Torsional levels of propen-2-ol

Let φ be the C(also bonded to H and H)–C–O–H dihedral angle of propen-2-ol (SMILES C=C(C)O). In cm⁻¹, on 2π-periodic functions,

H = −F d²/dφ² + V, F = 21.7, V = 1152 − 217 cos φ − 833 cos 2φ − 145 cos 3φ + 43 cos 4φ.

V was fitted to MP2/def2-TZVP energies along a relaxed scan (rms error 6 cm⁻¹), and F to the inverse reduced moment of inertia; the rounded numbers define H. Let E₀ < E₁ < … be the levels whose states are even in φ. Bound the ground level E₀ and the spacings above it, and find what they prove about the shape of propen-2-ol. All claims are about this model, not about experiment.

Bounds, including derived ones, the tabulated min U and any figure marked "at least", are rounded outwards (lower ones down, upper ones up). Percentages come from the printed numbers.

Between 0° and 180°, V peaks at 87° (2033.8). The well at 0° has V = 0.00 and V″ = 4166.0, so its harmonic quantum is √(2·21.7·4166.0) = 425.21 and its harmonic ground level 212.61. The well at 180° has V = 724.00 and V″ = 1122.0, so its harmonic quantum is √(2·21.7·1122.0) = 220.67 and its harmonic ground level 834.34.

For any S(φ), Barta's inequality with exp S gives E₀ ≥ min U, where U = V − 21.7(S″ + S′²). A cosine series S makes U a polynomial in cos φ, whose minimum is checked by Sturm's theorem.

S = 8.66 cos φ gives U ≈ 338.3 − 29.1 cos φ − 19.3 cos 2φ − 145.0 cos 3φ + 43.0 cos 4φ, with the minima 187.9 at 0° and 188.5 at 125°.

S = 8.907 cos φ + 0.16 cos 2φ gives a U with the minima 206.720 at 13° and 206.834 at 120°.

S = 8.8645165 cos φ + 0.3194057 cos 2φ − 0.0636016 cos 3φ gives a U with the minima 207.662896 at 10° and 207.662910 at 31°.

cosines in S | best min U found | distance to the upper bound 207.663244, relative to the zero-point energy 208 | time
1 | 187.9 | 9.5% | 100 ms
2 | 206.71 | 0.46% | 100 ms
3 | 207.66289 | 0.00017% | 200 ms

Excited levels need another argument. Keep cos mφ for m ≤ M. Within the omitted waves H ≥ 21.7m², and only the first 4 of them couple back, so a finite matrix bounds every level from below. That floor passes E₁ only from m ≈ √(841.6/21.7) = 6.2. The upper ends are Ritz values, and the results after this table use M = 20. Rows that would repeat the one above are left out.

M | E₀ | E₁ | time
4 | [108, 248] | [511, 847] | 6 ms
8 | [207.48, 207.93] | [841.5623, 841.5636] | 9 ms
12 | [207.66320, 207.66337] | [841.563041, 841.563042] | 10 ms
16 | [207.663243, 207.663244] | [841.563041, 841.563042] | 10 ms

In this table Barta's bound with 3 cosines is passed at M = 12. The lowest harmonic level, 212.61, is too high by at least 4.9.

With E₁ in [841.563041, 841.563042], the spacing E₁ − E₀ is 633.89 to 633.90. The same truncation works in the other sector, where the bounds are subtracted before rounding. Among sin mφ, the lowest level is 404.51 to 404.52 above E₀. E₀ is about 1826.1 below the lowest peak, at 87°.

Which levels belong to the well at 180°? A Ritz vector's residual, over the certified distance to the neighbouring levels, bounds the error in any probability (Davis–Kahan), here by 2×10⁻⁸. The weights from 87° to 180°, with its symmetric images, are:

level | energy | weight
E₀ | [207.663243, 207.663244] | ≤ 0.001
E₁ | [841.563041, 841.563042] | ≥ 0.999

So E₁ is the first of these levels to lie mostly in that range, and it is below the well's rim, 2033.8. That conformer of propen-2-ol is 633.89 to 633.90 cm⁻¹ above the ground level. Against the well at 0°, the minima alone would say 724.00, and the harmonic levels 621.73.

Gaps and ratios use the printed bounds unless stated. Intermediate decimals and uncertified values are each rounded from full precision, but the harmonic levels and the differences between wells use the printed ones.